Bazley against Temple for (π⁻, π⁻, ³He)

With rounded mass ratios and Coulomb forces alone, (π⁻, π⁻, ³He) has masses 1, 1 and 20 and charges −1, −1 and 2. In the 3D continuum (ħ = 1),
H = p₁²/2 + p₂²/2 + p₃²/40 + 1/r₁₂ − 2/r₁₃ − 2/r₂₃.
E is the bottom of the spectrum at zero total momentum, with no exchange symmetry imposed.

Final and intermediate bounds are rounded outwards (lower ones down, upper ones up). Gaps come from the printed bounds.

1. Bazley's projection. Dropping p₃²/40 leaves the masses 1 and 1 around a fixed centre. Without 1/r₁₂ the ground state is exp(−2r₁₃ − 2r₂₃), at −2 − 2 = −4, and the next level is 3/2 higher. That alone gives E ≥ −4. The bare ground state has ⟨r₁₂⟩ = 35/(16·2) = 35/32, so by Cauchy–Schwarz 1/r₁₂ is at least 1/(35/32) times its projector. That lifts this one state and leaves the next level where it is.
E ≥ −4 + min(1/(35/32), 3/2) = −108/35 ≥ −3.086. It also shows that H's second level is at least −2.5.

2. Screened exponents. For ψ = exp(−1.6r₁₃ − 1.6r₂₃),
Hψ/ψ = −2.688 − 0.32/r₁₃ − 0.32/r₂₃ + 1/r₁₂ − 0.128·cos θ, with θ the angle at 3.
1/r₁₃ has mean and standard deviation 1.6, and 1/r₂₃ has 1.6; cos θ has mean 0 and variance 1/3. These are independent.
⟨1/r₁₂⟩ = 5·1.6/8 = 1
⟨1/r₁₂²⟩ = 2·1.6²/3 ≈ 1.70667, so Var(1/r₁₂) ≈ 0.70667
⟨1/(r₁₂r₁₃)⟩ = ⟨1/(r₁₂r₂₃)⟩ = 3·1.6²/4 = 1.92, so each covariance is about 0.32
⟨cos θ/r₁₂⟩ = 1.6/8 = 0.2
H's mean is −2.688 − 0.32·1.6 − 0.32·1.6 + 1, or −2.712, so E ≤ −2.712. Its variance, about (0.32·1.6)² + (0.32·1.6)² + 0.128²/3 + 0.70667 − 0.64·0.32 − 0.64·0.32 − 0.256·0.2, is at most 0.7757.
Temple's inequality, mean − variance/(second level − mean), gives E ≥ −2.712 − 0.7757/(2.712 − 2.5) ≥ −6.371.

3. Retuned exponents, aimed at Temple's bound. For ψ = exp(−1.68r₁₃ − 1.68r₂₃),
Hψ/ψ = −2.96352 − 0.236/r₁₃ − 0.236/r₂₃ + 1/r₁₂ − 0.14112·cos θ.
1/r₁₃ has mean and standard deviation 1.68, and 1/r₂₃ has 1.68.
⟨1/r₁₂⟩ = 5·1.68/8 = 1.05
⟨1/r₁₂²⟩ = 2·1.68²/3 = 1.8816, so Var(1/r₁₂) ≈ 0.7791
⟨1/(r₁₂r₁₃)⟩ = ⟨1/(r₁₂r₂₃)⟩ = 3·1.68²/4 = 2.1168, so each covariance is about 0.3528
⟨cos θ/r₁₂⟩ = 1.68/8 = 0.21
H's mean is −2.96352 − 0.236·1.68 − 0.236·1.68 + 1.05, between −2.707 and −2.706, so E ≤ −2.706. Its variance, about (0.236·1.68)² + (0.236·1.68)² + 0.14112²/3 + 0.7791 − 0.472·0.3528 − 0.472·0.3528 − 0.28224·0.21, is at most 0.7079.
Temple's inequality gives E ≥ −2.707 − 0.7079/(2.706 − 2.5) ≥ −6.144.

Result: −3.086 ≤ E ≤ −2.712. Relative to the trial state's total binding, 2.712, the gaps are 47.5% (no repulsion), 13.8% (Bazley), 135% (Temple, screened exponents) and 127% (Temple, retuned exponents). A large basis gives −2.759 (uncertified), 0.327 above the lower bound and 0.047 below the upper. By Eckart's inequality, the ground state's weight in exp(−1.6r₁₃ − 1.6r₂₃) is at least (2.712 − 2.5)/(3.086 − 2.5) ≥ 0.36.

Second case. In the 3D continuum (ħ = 1), three particles with masses 1, 1 and 50 and charges −1, −1 and 2 have
H = p₁²/2 + p₂²/2 + p₃²/100 + 1/r₁₂ − 2/r₁₃ − 2/r₂₃.

1. Bazley's projection. Dropping p₃²/100 leaves the masses 1 and 1 around a fixed centre. Without 1/r₁₂ the ground state is exp(−2r₁₃ − 2r₂₃), at −2 − 2 = −4, and the next level is 3/2 higher. That alone gives E ≥ −4. The bare ground state has ⟨r₁₂⟩ = 35/(16·2) = 35/32, so by Cauchy–Schwarz 1/r₁₂ is at least 1/(35/32) times its projector.
E ≥ −4 + min(1/(35/32), 3/2) = −108/35 ≥ −3.086. It also shows that H's second level is at least −2.5.

2. Unscreened exponents. For ψ = exp(−1.96r₁₃ − 1.96r₂₃),
Hψ/ψ = −3.918432 − 0.0008/r₁₃ − 0.0008/r₂₃ + 1/r₁₂ − 0.076832·cos θ, with θ the angle at 3.
1/r₁₃ has mean and standard deviation 1.96, and 1/r₂₃ has 1.96; cos θ has mean 0 and variance 1/3. These are independent.
⟨1/r₁₂⟩ = 5·1.96/8 = 1.225
⟨1/r₁₂²⟩ = 2·1.96²/3 ≈ 2.56107, so Var(1/r₁₂) ≈ 1.0604
⟨1/(r₁₂r₁₃)⟩ = ⟨1/(r₁₂r₂₃)⟩ = 3·1.96²/4 = 2.8812, so each covariance is about 0.4802
⟨cos θ/r₁₂⟩ = 1.96/8 = 0.245
H's mean is −3.918432 − 0.0008·1.96 − 0.0008·1.96 + 1.225, between −2.697 and −2.696, so E ≤ −2.696. Its variance, about (0.0008·1.96)² + (0.0008·1.96)² + 0.076832²/3 + 1.0604 − 0.0016·0.4802 − 0.0016·0.4802 − 0.153664·0.245, is at most 1.024.
Temple's inequality, mean − variance/(second level − mean), gives E ≥ −2.697 − 1.024/(2.696 − 2.5) ≥ −7.922.

3. Screened exponents. For ψ = exp(−1.7r₁₃ − 1.7r₂₃),
Hψ/ψ = −2.9478 − 0.266/r₁₃ − 0.266/r₂₃ + 1/r₁₂ − 0.0578·cos θ.
1/r₁₃ has mean and standard deviation 1.7, and 1/r₂₃ has 1.7.
⟨1/r₁₂⟩ = 5·1.7/8 = 1.0625
⟨1/r₁₂²⟩ = 2·1.7²/3 ≈ 1.92667, so Var(1/r₁₂) ≈ 0.79776
⟨1/(r₁₂r₁₃)⟩ = ⟨1/(r₁₂r₂₃)⟩ = 3·1.7²/4 = 2.1675, so each covariance is about 0.36125
⟨cos θ/r₁₂⟩ = 1.7/8 = 0.2125
H's mean is −2.9478 − 0.266·1.7 − 0.266·1.7 + 1.0625, between −2.790 and −2.789, so E ≤ −2.789. Its variance, about (0.266·1.7)² + (0.266·1.7)² + 0.0578²/3 + 0.79776 − 0.532·0.36125 − 0.532·0.36125 − 0.1156·0.2125, is at most 0.7990.
Temple's inequality gives E ≥ −2.790 − 0.7990/(2.789 − 2.5) = −9443/1700 ≥ −5.555.

Result: −3.086 ≤ E ≤ −2.789. Relative to the trial state's total binding, 2.789, the gaps are 43.4% (no repulsion), 10.6% (Bazley), 184% (Temple, unscreened exponents) and 99.2% (Temple, screened exponents). A large basis gives −2.844 (uncertified). By Eckart's inequality, the ground state's weight in exp(−1.7r₁₃ − 1.7r₂₃) is at least (2.789 − 2.5)/(3.086 − 2.5) ≥ 0.49.